Spectral gap of a quantum graph with nine vertices and twelve wires

The wires are AB, AC, AD, BE of length 1; AG, CF, EH of length 2; BD, CG, DE, FG, FI of length 4. The Hamiltonian is −d²/dx², with ψ continuous and outgoing slopes that add up to zero at each vertex, so λ₁ = 0. Bound the gap λ₂. Then enclose the next levels.

Bounds are rounded outwards (lower ones down, upper ones up). Percentages and ratios come from the printed bounds.

Cutting EH or FI disconnects the graph, so rearrangement compares it only with an interval of the same length 30 (Nicaise): λ₂ ≥ π²/900 ≥ 0.0109.

From above, take ψ linear on each wire, with A = −2, B = −4, C = 1, D = −4, E = −6, F = 6, G = 1, H = −7, I = 12.

wire | ℓ | ∫ψ′² | ∫ψ | ∫ψ²
AB | 1 | 4 | −3 | 28/3
AC | 1 | 9 | −1/2 | 1
AD | 1 | 4 | −3 | 28/3
AG | 2 | 9/2 | −1 | 2
BD | 4 | 0 | −16 | 64
BE | 1 | 4 | −5 | 76/3
CF | 2 | 25/2 | 7 | 86/3
CG | 4 | 0 | 4 | 4
DE | 4 | 1 | −20 | 304/3
EH | 2 | 1/2 | −13 | 254/3
FG | 4 | 25/4 | 14 | 172/3
FI | 4 | 9 | 36 | 336
all | 30 | 219/4 | −1/2 | 723

With its mean removed, λ₂ ≤ (219/4)/(723 − (−1/2)²/30) = 6570/86759 ≤ 0.07573.

On all such functions, ∫ψ′² − 0.075∫ψ² has the diagonal (3.375, 2.1, 1.575, 1.275, 1.575, 0.75, 0.75, 0.45, 0.15) and the off-diagonals −1.0125 for ℓ = 1, −0.525 for ℓ = 2 and −0.3 for ℓ = 4. Of its pivots 3.38, 1.80, 1.22, 0.633, 0.213, 0.143, −13.4, 0.277, 2.8×10⁻⁵, one is negative, so these functions' gap exceeds 0.075. The rest of a general ψ vanishes at the vertices, adds its energy without a cross term, and costs at least π²/16. By Cauchy–Schwarz, 1/λ₂ ≤ 1/0.075 + 16/π², so λ₂ ≥ 0.06686. Dividing the wires into equal elements, the same two arguments give:

length | nodes | lower | upper | width/upper | time
1 | 27 | 0.06919 | 0.06969 | 0.72% | 2 ms
1/2 | 57 | 0.06925 | 0.06938 | 0.19% | 4 ms
1/4 | 117 | 0.069274 | 0.069305 | 0.045% | 9 ms
1/8 | 237 | 0.0692782 | 0.0692859 | 0.011% | 40 ms

On a wire of length ℓ, a solution of energy k² is fixed by its end values, which allows an exact count. The number of levels below k² is Σ⌊kℓ/π⌋ plus the number of negative Gaussian pivots of the vertex matrix with diagonal Σ cot kℓ and off-diagonals −1/sin kℓ.

Here every kℓ is below π, so only the pivots count.

k | pivots, A to I | count
0.26321 | 12.9, 6.84, 4.66, 2.42, 0.842, 0.658, −40.0, 1.07, 2.6×10⁻⁶ | 1
0.26322 | 12.9, 6.84, 4.66, 2.42, 0.842, 0.657, −40.0, 1.07, −0.00012 | 2

The count alone gives 0.0692795 ≤ λ₂ ≤ 0.0692848, and its lower bound is 6.4 times the first one.

The same count encloses the next levels, here beside Friedlander's lower bound (nπ/60)² and the levels ((n − 1)π/30)² of an interval, which are no bound in general.

n | Friedlander | interval | lower | upper
3 | 0.0246 | 0.0439 | 0.1628 | 0.1629
4 | 0.0438 | 0.0987 | 0.3360 | 0.3361
5 | 0.0685 | 0.175 | 0.4380 | 0.4381
6 | 0.0986 | 0.274 | 0.5411 | 0.5413
7 | 0.134 | 0.395 | 0.5497 | 0.5498
8 | 0.175 | 0.537 | 0.9500 | 0.9501
9 | 0.222 | 0.702 | 1.018 | 1.019
10 | 0.274 | 0.888 | 1.178 | 1.180
11 | 0.331 | 1.10 | 1.668 | 1.669
12 | 0.394 | 1.33 | 1.868 | 1.869